The transverse-field Ising model on a sawtooth chain of 3 triangles, at Γ = 1

With Pauli matrices on 7 sites, H = C − Γ Σ Xᵢ and C = Σ J ZᵢZⱼ over 9 bonds:
J = 1 on 1–2, 6–7
J = −1 on 1–3, 2–3, 3–4, 3–5, 4–5, 5–6, 5–7
Bound the lowest energy E₀.

Bounds are rounded outwards (lower ones down, upper ones up), and the values g(b) are rounded down before they are summed. Errors come from the printed bounds.

C is least, −5, in 18 configurations, such as all up, which frustrates 1–2, 6–7. So −5 − 7×1 = −12 ≤ E₀ ≤ −7, the energy with every X = 1. Give each site half of its bonds' energy, of size at most ½Σ|J|. Xᵢ anticommutes with that, so E₀ ≥ −5×√(1² + 1²) − 2×√(1² + 2²) ≥ −11.544. That ignores frustration. Sharing out only 0.5C, and bounding the rest by C's minimum, E₀ ≥ −0.5×5 − 5×√(1² + 0.5²) − 2×√(1² + 1²) ≥ −10.919.

No off-diagonal element is positive, so E₀ ≥ min Hψ/ψ over configurations, for any ψ > 0 (Barta). Take ψ = r^(C/2) with r = 0.68. If flipping site i raises C by 2bᵢ, then Hψ/ψ = Σ g(bᵢ) with g(b) = −b/2 − 0.68ᵇ, which is at least −2.214 at b = 4, −1.463 at 2, −1 at 0, −1.163 at −2, −2.677 at −4. The worst configuration at each value of C:
C | configurations | down spins of the worst | Hψ/ψ
−5 | 18 | {} | 2g(4) + g(2) + 4g(0) ≥ −9.891
−1 | 66 | {1,2} | g(4) + g(2) + 3g(0) + 2g(−2) ≥ −9.003
3 | 38 | {3} | g(2) + 3g(0) + 2g(−2) + g(−4) ≥ −9.466
7 | 6 | {1,2,5} | g(0) + 5g(−2) + g(−4) ≥ −9.492
So Barta's bound is E₀ ≥ −9.891.

The eigenvector certifies −9.04510 ≤ E₀ ≤ −9.04509. It has mean X ≈ 0.76, and weight ≈ 0.72 on the 18 minima of C. Optimized Barta and Rayleigh bounds, with sizes counted after symmetry, and errors from that upper end relative to the 2.04509 that it gains below −7:
  log ψ ∝ C (1 parameter): −9.867 (40%) and −8.956 (4.4%)
  a weight per bond (4 parameters): −9.385 (17%) and −9.001 (2.2%)
  + ZᵢZⱼ at distance 2 (6 parameters): −9.276 (11%) and −9.0397 (0.26%)
  + all ZᵢZⱼ (7 parameters): −9.235 (9.3%) and −9.0401 (0.24%)
  + any function of each bᵢ (9 parameters): −9.082 (1.8%) and −9.0439 (0.058%)
Minimizing ⟨H⟩ subject only to ⟨O†O⟩ ≥ 0 needs no enumeration. It gives −9.263 (11%; 24 moments) with O spanned by 1 and single Paulis, −9.263 (11%; 44 moments) with bond ZZ too and −9.0465 (0.069%; 182 moments, 0.1 s) with all bond strings.

The two simple lower bounds at other fields, each retuned, with wC shared out among the sites and the rest bounded by C's minimum:
Γ | w | anticommutation ≥ | r | Barta ≥ | E₀ ≤
0.25 | 0.1 | −6.49 | 0.46 | −6.08 | −5.77
3 | 1 | −23.03 | 0.8522 | −22.35 | −21.72
10 | 1 | −70.65 | 0.9514 | −70.45 | −70.22